The hyperfine ground state of a donor with 49 nuclei

A spin 1/2, S₁, has H = Σ A S₁·I (model values, MHz) with 1 × ⁷⁵As (I = 3/2, A = 30), 24 × ²⁹Si (I = 1/2, A = 8) and 24 × ²⁹Si (I = 1/2, A = 5). Bound the lowest energy E₀.

Bounds are rounded outwards (lower ones down, upper ones up), term by term in the sums for δ. Errors come from the printed bounds.

E₀ is at least the sum of the minima of H's parts, and for spins a ≤ b a dot product lies between −a(b+1) and ab. Nucleus by nucleus, E₀ ≥ −30×(1/2)×(3/2 + 1) − 24×8×(1/2)×(1/2 + 1) − 24×5×(1/2)×(1/2 + 1) = −271.5.

Call the groups' total spins S₂ to S₄. A star of bonds has no sign problem, so by Perron–Frobenius the ground state has each at its largest size, K = 3/2 for S₂, 24×1/2 = 12 for S₃ and 24×1/2 = 12 for S₄. Lieb–Mattis gives its total spin, S = |3/2 + 12 + 12 − 1/2| = 25. The collinear state gives E₀ ≤ −(1/2)×(30×3/2 + 8×12 + 5×12) = −100.5, and group by group E₀ ≥ −30×(1/2)×(3/2 + 1) − 8×(1/2)×(12 + 1) − 5×(1/2)×(12 + 1) = −122.

Slice the couplings into nested layers, each with one coupling to a sum of spins S(…):
  22 S₁·S₂ ≥ −22×(1/2)×(3/2 + 1) = −27.5
  3 S₁·S(2,3) ≥ −3×(1/2)×(27/2 + 1) = −21.75
  5 S₁·S(2,3,4) ≥ −5×(1/2)×(51/2 + 1) = −66.25
So E₀ ≥ −115.5.

For spin 1/2 and A > 0 the ground state has every group up and the central spin down, mixed with single flip-flops. Its energy is −ΣAK/2 − δ, where the secular equation reads δ = Σ A²K/(2ΣAK + 2δ − A). Here 2ΣAK = 402 and A²K = 30²×3/2 = 1350, 8²×12 = 768, 5²×12 = 300. The right side falls with δ, so upper and lower bounds alternate, starting from half the largest A:
  δ ≤ 15 gives δ ≥ 1350/402 + 768/424 + 300/427 ≥ 3.358 + 1.811 + 0.702 = 5.871
  δ ≥ 5.871 gives δ ≤ 1350/383.742 + 768/405.742 + 300/408.742 ≤ 3.518 + 1.893 + 0.734 = 6.145
  δ ≤ 6.145 gives δ ≥ 1350/384.29 + 768/406.29 + 300/409.29 ≥ 3.5129 + 1.8902 + 0.7329 = 6.136
  δ ≥ 6.136 gives δ ≤ 1350/384.272 + 768/406.272 + 300/409.272 ≤ 3.5132 + 1.8904 + 0.7331 = 6.1367
So E₀ ≥ −(402/4 + 6.1367) = −106.6367, and E₀ ≤ −106.636.

From above, couple spins of sizes a and b to c (a ⊗ b → c), step by step. In a coupled state Sᵢ acts as gᵢS(X) (projection theorem), with g = 1 at first. Joining X to Y adds the energy G times the product S(X)·S(Y), where G = Σ A gᵢgⱼ over the bonds between them:
  Align S(2,3,4) to 51/2: g = 1/17 for spin 3/2 and 8/17 for spin 12.
  S₁ with S(2,3,4), 1/2 ⊗ 51/2 → 25: product (650 − 0.75 − 675.75)/2 = −13.25, G = 30×(1/17) + 8×(8/17) + 5×(8/17) = 134/17, energy −3551/34.
So E₀ ≤ −3551/34, with S = 25.

Diagonalizing 4 states certifies −106.6365 ≤ E₀ ≤ −106.6364 MHz. Measured from the upper end, and relative to the 6.1364 that it gains below the collinear state, the errors are 2687% for nuclei, 250% for groups, 144% for layers, <0.01% for δ's lower bound on E₀ and 36% for the coupled state. At total Sᶻ = 25, ⟨Sᶻ⟩ ≈ −0.470 for S₁, 1.482 for S₂, 11.991 for S₃ and 11.997 for S₄.